Is there a gap in a qubit chain with the move 001 ↔ 010?

Each site of an infinite chain has the states |0⟩, |1⟩, and H = Σhᵢ, where hᵢ acts on 3 consecutive sites as P₁ + P₂, with orthogonal projectors on
P₁: 3|001⟩ − 2|010⟩
P₂: the span of |011⟩, |100⟩, |110⟩
Bound Δ, the infimum of the positive spectrum over all finite defects and domain walls between zero-energy states.

All bounds are rounded outwards (lower ones down, upper ones up). The percentage width comes from the printed bounds, as does the percentage after “at least”, which is rounded down.

The moves conserve the count N(1). Up to period 3, the repeating patterns on which no term acts are 0 and 1.

Upper bounds. H maps a finite defect in such patterns only to other shapes and positions of it, and any positive level among these is at least Δ (z is the Bloch phase per step, tried at ±1). A search of hundreds of defects for low levels gave these examples:
- …111 00 111… and …111 010 111… form a closed class, which stays in place. On it 13H = [[48,−6], [−6,30]]. Here the lowest level is (39 − 3√13)/13 ≤ 2.168.
- …111 000… cannot move. On it H = 2.
- …000 1 000… only hops, in steps of 1. On it 13H = 26 − 6z − 6z⁻¹. At z = 1 this is 14/13.

On 4 sites, h₁+h₂ splits the strings on which it acts into connected classes:
0001 0010 0100: [[9,−6,0], [−6,13,−6], [0,−6,17]]/13, characteristic polynomial (x − 1)(169x² − 338x + 81), eigenvalues (13 − 2√22)/13, 1, (13 + 2√22)/13
0011 0101 (and 1 more with this spectrum): [[22,−6], [−6,4]]/13, characteristic polynomial 13x² − 26x + 4, eigenvalues (13 − 3√13)/13, (13 + 3√13)/13
0110 (and 1 more with this spectrum): 2
0111 (and 4 more with this spectrum): 1

On 5 sites, h₁+h₂+h₃ has these classes:
00001 00010 00100 01000: [[9,−6,0,0], [−6,13,−6,0], [0,−6,26,−6], [0,0,−6,17]]/13, characteristic polynomial (x − 1)(169x³ − 676x² + 721x − 162), eigenvalues 0.306, 1, 1.32, 2.37
00011 00101 00110 01001 01010: [[22,−6,0,0,0], [−6,13,0,−6,0], [0,0,35,0,−6], [0,−6,0,26,−6], [0,0,−6,−6,8]]/13, eigenvalues 0.349, 0.698, 1.83, 2.31, …
00111 01011: [[22,−6], [−6,17]]/13, eigenvalues 1, 2
01100: 3
01101 (and 5 more with this spectrum): 2
01111 (and 4 more with this spectrum): 1
10001 10010 10100: [[22,−6,0], [−6,26,−6], [0,−6,17]]/13, eigenvalues 1, 20/13, 32/13
10011 10101: [[35,−6], [−6,4]]/13, characteristic polynomial 13x² − 39x + 8, eigenvalues (39 − √1105)/26, (39 + √1105)/26
11001 11010: [[35,−6], [−6,17]]/13, characteristic polynomial 13x² − 52x + 43, eigenvalues (26 − 3√13)/13, (26 + 3√13)/13

A short certificate, checked exactly, is M = 0.2{h₁,h₂} + 0.8{h₂,h₃} + 0.5{h₁,h₃} + 0.5{h₂,h₄} + {h₁,h₄} + ΣᵢΣ_P aᵢ(P) Pᵢ ≥ 0, where h = ΣP:
projector | a₁, a₂, a₃, a₄ | 1 − Σa
P₁ | 0.14, 0.15, 0.1, 0.04 | 0.57
P₂ | 0.01, 0.02, 0.08, 0.32 | 0.57
The anticommutators have total weight 1 at each distance up to 3, as in H², and farther terms commute and have products ≥ 0. So the translates of M add up to at most H² − 0.57H, and Δ ≥ 0.57.

Lower bounds. Let εₘ be the least nonzero level of m consecutive terms with open ends. Terms more than 2 apart commute, so their products are ≥ 0, and ‖h‖ ≤ 1. Squaring the block and adding its translates, as Knabe did, then gives Δ ≥ (mεₘ − 2²)/(m − 2), which no length below makes positive. More flexibly, a semidefinite program makes Σᵢⱼhᵢhⱼ/(m − |i − j|) − γΣhᵢ/m + Y⊗1 − 1⊗Y ≥ 0 on the block, where Y acts on the excited states of m − 1 terms, within each class of strings that they connect. Over all translates Y cancels and only distant products are missing, so H² ≥ γH and Δ ≥ γ.
m | largest matrix | εₘ ≥ | in the class of | unknowns in Y | γ | seconds
3 | 5 | 0.2214 | 10011 | 19 | 0.484 | 0.09
4 | 9 | 0.3080 | 000001 | 52 | 0.771 | 0.2
5 | 14 | 0.3082 | 0000001 | 143 | 1.07692 | 0.3
6 | 28 | 0.3082 | 00000001 | – | not run | 0.1
7 | 48 | 0.3082 | 000000001 | – | not run | 0.2
8 | 90 | 0.3082 | 0000000001 | – | not run | 0.3
9 | 165 | 0.3082 | 00000000001 | – | not run | 0.6

What mattered at m = 5. Each version of that inequality is limited by a worst block state (uncertified), whose products at distance 0, 1, … add up to about the best γ, in units of its energy. With Y = 0 it has ≈0, <1, 4, 59, 37% of its energy on successive terms, whereas Y forces equal shares.
version | % of its energy in the leading parts of h | products by distance | γ
Y = 0 | P₁: 91, P₂: 9 | 1.000, −0.983, 0.167, ≈0, ≈0 | 0.184
no products beyond distance 2 | P₁: 67, P₂: 33 | 1.000, −0.604, 0.096 | 0.492
full | P₂: 93, P₁: 7 | 1.000, −0.352, 0.429, ≈0, ≈0 | 1.07692

So 1.07692 ≤ Δ ≤ 14/13, a width of under 0.001% of the upper bound. The level ε₉ ≤ 0.3083, with ≈0, ≈0, ≈0, ≈0, ≈0, <1, 5, 58, 37% of its energy on successive terms, lies at least 71% below Δ: the ends put it inside the bulk gap.